An off-centre donor in a flat parabolic dot

The confinement has ω_x = 0.25 and ω_y = 0.25. In effective atomic units and without spin, H = ½p² + 0.03125(x − 2)² + 0.03125y² − 1/r. Enclose E, the lowest level with odd parity under y → −y, in the 2D continuum.

Bounds, including intermediate ones, are rounded outwards (lower ones down, upper ones up), and each ε up to which W ≥ 0 is proved is rounded down. Gaps and percentages come from the printed numbers.

Expanded, H = H₀ − 1/r with H₀ = ½p² + 0.03125r² − 0.125x + 0.125. Its normal modes have Ω = 0.25 along x; Ω = 0.25 along y, with one quantum of 0.25 for the odd parity. So its spectrum in the sector starts at E₀ = 0.5.

Dropping the harmonic terms leaves the Coulomb level n = 3/2, so E ≥ −2/9. Giving 0.345p² to the attraction puts its level n = 3/2 at −(2/9)/0.69. Then H₀ − 0.345p² starts at 0.5·√0.31 ≥ 0.2783. Together, E ≥ −0.0438. From above, the trial function r e^(−λr) with n, abs(m) = 3/2, 1 has ⟨H⟩ = 0.5λ² − (2/3)λ + 0.125 + (5/32)/λ², and λ = 0.99 gives E ≤ 0.1145.

To prove E ≥ ε, show that H − ε has no negative eigenvalue. For a share t of the kinetic energy, write H − ε = [t(p² + λ²)/2 − 1/r] + W. The bracket is diagonal in the Sturmians, which are Coulomb functions with the common exponent λ and ⟨1/r⟩ = 1. Its entries are tλn − 1, with n = radial nodes + |m| + ½, so only the first few are negative. If W ≥ 0, then W ≥ WP(PWP)⁻¹PW for any projector P (Aronszajn), and with P on a few Sturmians that leaves a finite matrix. For one function φ, with w = ⟨s, Wφ⟩ on each Sturmian s, the determinant changes sign, so that one negative eigenvalue is lifted, if ⟨φ, Wφ⟩ + Σw²/(tλn − 1) < 0. Sturmians left out of a table have w = 0.

Take t = 0.51, λ = 1.1 and ε = 0.037. Then H₀ − 0.255p² starts at 0.5·√0.49 ≥ 0.35000. That is at least ε + tλ²/2 = 0.34555, so W ≥ 0. For the single Sturmian φ with n, abs(m) = 3/2, 1,
  Wφ = [0.8085/r − 0.517 + 0.03125r² − 0.125x]φ.
The table has each operator's element between s and φ at λ = 1. By scaling, w is their sum with the weights −0.517/1.1 = −0.47, 0.03125/1.1³ ≈ 0.023479 and −0.125/1.1² ≈ −0.10331, plus 0.8085 for s = φ.
s (n, abs(m)) | overlap | r² | x | w | tλn − 1 | w²/(tλn − 1)
3/2, 1 | 3/2 | 15/2 | 0 | 0.2796 | −0.1585 | −0.4932
5/2, 1 | −√3/2 | −15√3/2 | 0 | 0.1020 | 0.4025 | 0.02585
5/2, 2 | 0 | 0 | 5√3/4 | −0.2237 | 0.4025 | 0.1243
7/2, 1 | 0 | 15√6/4 | 0 | 0.2157 | 0.9635 | 0.04829
7/2, 2 | 0 | 0 | −√15/4 | 0.1000 | 0.9635 | 0.01038
9/2, 1 | 0 | −3√10/4 | 0 | −0.05569 | 1.5245 | 0.0020
The last column and ⟨φ, Wφ⟩ = 0.2796 add up to −0.0028 < 0. That lifts the bracket's only negative entry, so E ≥ 0.037.

A mixture φ = Σ c·s does better, at t = 0.5, λ = 1.1 and ε = 0.049. Then H₀ − 0.25p² starts at 0.5·√0.5 ≥ 0.35355. That covers ε + tλ²/2 = 0.3515. With ⟨X⟩ for ⟨s, Xφ⟩ at λ = 1.1,
  w = ⟨s, Wφ⟩ = 0.55·n·c − 0.529⟨1⟩ + 0.03125⟨r²⟩ − 0.125⟨x⟩.
s (n, abs(m)) | c | ⟨1⟩ | ⟨r²⟩ | ⟨x⟩ | w | tλn − 1 | w²/(tλn − 1)
3/2, 1 | 20 | 28.847 | 125.32 | 5.3679 | 4.485 | −0.175 | −114.9
5/2, 1 | −2 | −19.006 | −215.69 | −9.2975 | 1.726 | 0.375 | 7.944
5/2, 2 | 3 | 6.8182 | 59.166 | 39.793 | −2.607 | 0.375 | 18.12
7/2, 1 | −1 | −0.61052 | 130.86 | 6.5743 | 1.666 | 0.925 | 3.001
7/2, 2 | 0 | −3.049 | −79.38 | −17.46 | 1.315 | 0.925 | 1.869
7/2, 3 | 0 | 0 | 0 | 11.88 | −1.485 | 0.925 | 2.384
9/2, 1 | 0 | 1.7604 | 8.4481 | −1.6975 | −0.4551 | 1.475 | 0.14
9/2, 2 | 0 | 0 | 45.83 | −4.155 | 1.952 | 1.475 | 2.583
9/2, 3 | 0 | 0 | 0 | −4.491 | 0.5614 | 1.475 | 0.21
11/2, 1 | 0 | 0 | −38.03 | 0 | −1.188 | 2.025 | 0.70
11/2, 2 | 0 | 0 | −10.00 | 2.593 | −0.6366 | 2.025 | 0.20
13/2, 1 | 0 | 0 | 10.54 | 0 | 0.3294 | 2.575 | 0.042
Here Σ cw = 76.76 and the last column sums to −77.71. Their total is negative, so E ≥ 0.049.

Now P takes all Sturmians with n ≤ N. The upper bound is Rayleigh–Ritz's in the same shells, with its own λ, and both are checked in interval arithmetic.
N | functions | λ | t | lower | upper | gap/binding | seconds, given λ
3/2 | 1 | 1.1 | 0.51 | 0.037 | 0.115 | 0.17 | 0.01
5/2 | 3 | 1.4 | 0.36 | 0.0464 | 0.068 | 0.048 | 0.01
7/2 | 6 | 1.2 | 0.446 | 0.0504 | 0.0555 | 0.011 | 0.03
11/2 | 15 | 1.5 | 0.3204 | 0.051734 | 0.05202 | 6.4e-4 | 0.04
15/2 | 28 | 1.5 | 0.3203 | 0.0518161 | 0.0518314 | 3.4e-5 | 0.06
21/2 | 55 | 2 | 0.1979 | 0.05182185 | 0.05182220 | 7.8e-7 | 0.08
The binding energy obeys 0.44817780 ≤ E₀ − E ≤ 0.44817815, and relative gaps use its lower end. The earlier lower bounds fall short of the best upper one by 61% (free atom), 21% (shared kinetic energy), 3.3% (one-function projection) and 0.63% (mixture).

Perturbation theory from −2/9 adds 61/128 at first order, and −0.8829 (|m| = 1) and −0.2719 (|m| = 2) at second order. Its total, −0.900, is below the best lower bound by 212% of the binding energy.

Keeping only the lowest angular momenta, at N = 15/2 and the same λ, with t searched afresh:
max abs(m) | its weight in ψ at N = 21/2 (uncertified) | lower | upper
1 | 0.88646 | 0.038 | 0.098
2 | 0.10562 | 0.05140 | 0.0567
3 | 0.00750 | 0.051801 | 0.05220
4 | 4.0e-4 | 0.0518153 | 0.051852
5 | 1.7e-5 | 0.0518156 | 0.051833

At N = 15/2 and λ = 1.5, a small t leaves more Sturmians with tλn < 1, and a large t makes W ≥ 0 fail sooner:
t | 1/(tλ) | W ≥ 0 is proved up to ε = | lower
0.03 | 22.2 | 0.4586 | none found
0.08 | 8.33 | 0.3895 | none found
0.2 | 3.33 | 0.2222 | 0.051758
0.3203 | 2.08 | 0.05188 | 0.0518161
0.64 | 1.04 | −0.4200 | −0.421

The best Ritz function's moments (uncertified), with the first trial's in brackets, are ⟨1/r⟩ ≈ 0.573 (0.660), ⟨x²⟩ ≈ 2.06 (1.28), ⟨y²⟩ ≈ 3.74 (3.83) and ⟨x⟩ ≈ 0.795 (0).

Other levels, bounded the same way:
sector | level | lower | upper | level − E ≥ | ≤
even in y | 1 | −1.86464 | −1.86463 | −1.91647 | −1.91645

The sector's lowest level of H + gx is concave in g, and its slope is the mean ⟨x⟩. So the chords between lower bounds at ±g and E ≤ 0.05182220 enclose that mean.
g | lower at g | lower at −g | mean ≥ | ≤
0.04 | 0.07739234 | 0.01246786 | 0.63 | 0.99
0.004 | 0.05493387 | 0.04857401 | 0.777 | 0.813
0.0004 | 0.05213910 | 0.05150321 | 0.7922 | 0.7975